Sharing out the kinetic energy in H₈⁷⁺ as a piece of the diamond lattice

Nuclei 1–8, each of charge 1, are fixed at (0,0,2), (1,1,1), (1,3,3), (2,2,2), (2,4,0), (3,3,1), (4,4,2) and (5,5,1), in units of 0.6/√3. An electron in ℝ³, at distances r₁, …, r₈ from them, has H = −½Δ − 1/r₁ − … − 1/r₈ in atomic units. How well do fragments of fewer than 8 nuclei bound its ground energy E from below?

Bounds are rounded outwards (lower ones down, upper ones up). Gaps, and the percentages of them closed, come from the printed bounds.

The point group C₂ makes the sites within {1,8}, {2,7}, {3,5} and {4,6} equivalent. The distances are
site | to 1 | to 2 | to 3 | to 4 | to 5 | to 6 | to 7 | to 8
1 | 0 | 0.6 | 1.15 | 0.980 | 1.70 | 1.51 | 1.96 | 2.47
2 | 0.6 | 0 | 0.980 | 0.6 | 1.15 | 0.980 | 1.51 | 1.96
3 | 1.15 | 0.980 | 0 | 0.6 | 1.15 | 0.980 | 1.15 | 1.70
4 | 0.980 | 0.6 | 0.6 | 0 | 0.980 | 0.6 | 0.980 | 1.51

If H is an average of Hamiltonians with charges on fewer sites, E is at least the average of their ground energies, since H's ground state is a trial state for each of these fragments. If each fragment's weight is shared among its images under C₂, it's enough to match the total charges 2 on {1,8}, 2 on {2,7}, 2 on {3,5} and 2 on {4,6}. Single atoms do best with charge 8 each and the weights 1/4, 1/4, 1/4 and 1/4, which gives E ≥ −32. For more sites, a search with linear programs picks weights, and charges in steps of 0.5. Beyond pairs it skips some sets of sites, favouring the most spread out. Pairs are certified in spheroidal coordinates, larger fragments by Birman–Schwinger.

With nearest-neighbour pairs:
−½Δ − 4/r₁ − 4/r₂ (sites 0.6 apart) ≥ −16.22, weight 1/2
−½Δ − 4/r₃ − 4/r₄ (sites 0.6 apart) ≥ −16.22, weight 1/2
The charges add up: (1/2)(4) = 2 on {1,8}; (1/2)(4) = 2 on {2,7}; (1/2)(4) = 2 on {3,5}; (1/2)(4) = 2 on {4,6}. So E ≥ −(1/2)(16.22) − (1/2)(16.22) ≥ −16.22.

With all pairs:
−½Δ − 4/r₁ − 4/r₆ (sites 1.51 apart) ≥ −10.84, weight 1/2
−½Δ − 4/r₂ − 4/r₇ (sites 1.51 apart) ≥ −10.84, weight 1/4
−½Δ − 4/r₃ − 4/r₅ (sites 1.15 apart) ≥ −12.00, weight 1/4
The charges add up: (1/2)(4) = 2 on {1,8}; (1/4)(8) = 2 on {2,7}; (1/4)(8) = 2 on {3,5}; (1/2)(4) = 2 on {4,6}. So E ≥ −(1/2)(10.84) − (1/4)(10.84) − (1/4)(12.00) ≥ −11.13.

With triples:
−½Δ − 3/r₁ − 2.5/r₃ − 3/r₆ (sites 1.15, 1.51, 0.980 apart) ≥ −9.87, weight 77/138
−½Δ − 2.5/r₁ − 2/r₄ − 2.5/r₇ (sites 0.980, 1.96, 0.980 apart) ≥ −7.39, weight 3/23
−½Δ − 2.5/r₂ − 2/r₃ − 2.5/r₇ (sites 0.980, 1.51, 1.15 apart) ≥ −7.56, weight 3/23
−½Δ − 3/r₂ − 2.5/r₃ − 3/r₇ ≥ −9.87, weight 19/138
−½Δ − 2/r₂ − 1.5/r₄ − 2.5/r₇ (sites 0.6, 1.51, 0.980 apart) ≥ −6.76, weight 1/23
The charges add up: (77/138)(3) + (3/23)(2.5) = 2 on {1,8}; (3/23)(2.5) + (3/23)(5) + (19/138)(6) + (1/23)(4.5) = 2 on {2,7}; (77/138)(2.5) + (3/23)(2) + (19/138)(2.5) = 2 on {3,5}; (77/138)(3) + (3/23)(2) + (1/23)(1.5) = 2 on {4,6}. So E ≥ −(77/138)(9.87) − (3/23)(7.39) − (3/23)(7.56) − (19/138)(9.87) − (1/23)(6.76) ≥ −9.11.

With quadruples:
−½Δ − 2/r₁ − 2/r₄ − 2/r₅ − 2/r₇ (sites 0.980, 1.70, 1.96, 0.980, 0.980, 0.980 apart) ≥ −8.45, weight 1
Its images average to H, so E ≥ −8.45.

All 8 nuclei together, with 9 Sturmian shells each, give −8.2264 ≤ E ≤ −8.2169 in 1.7 s. Gaps are measured from −8.2169.
fragments | site sets tried | lower | gap/(−E) | previous gap closed | added time
atoms | 4 | −32 | 289% | – | –
nearest-neighbour pairs | 4 | −16.22 | 97% | 66% | 70 ms
all pairs | 16 | −11.13 | 35% | 64% | 0.4 s
triples | 16 | −9.11 | 11% | 69% | 22 s
quadruples | 13 | −8.45 | 2.8% | 74% | 18 s

By weight, the chosen pairs are 1.42 apart, against 1.15 over all 28 pairs. Searching again without one pair and its equivalents takes −11.13 to −11.48 for {1,6}, −11.42 for {2,7} and −11.26 for {3,5}. The pair bound lets each fragment choose its own state, with these uncertified moments:
state | ⟨−½Δ⟩ | ⟨1/r⟩ at 1,8 | ⟨1/r⟩ at 2,7 | ⟨1/r⟩ at 3,5 | ⟨1/r⟩ at 4,6
{1,6}, charges 4, 4 | 7.35 | 2.27 | – | – | 2.27
{2,7}, charges 4, 4 | 7.35 | – | 2.27 | – | –
{3,5}, charges 4, 4 | 7.00 | – | – | 2.37 | –
all 8 | 2.4 | 0.852 | 1.29 | 1.32 | 1.82
On average they pay 7.26 of kinetic energy for 18.4 of attraction, where the real state pays 2.4 for 10.6.

The nuclei repel by at least 28.77, so the −16.22 from nearest-neighbour pairs, unlike the atoms' bound, puts this geometry above −0.5, the energy of hydrogen and 7 distant bare nuclei.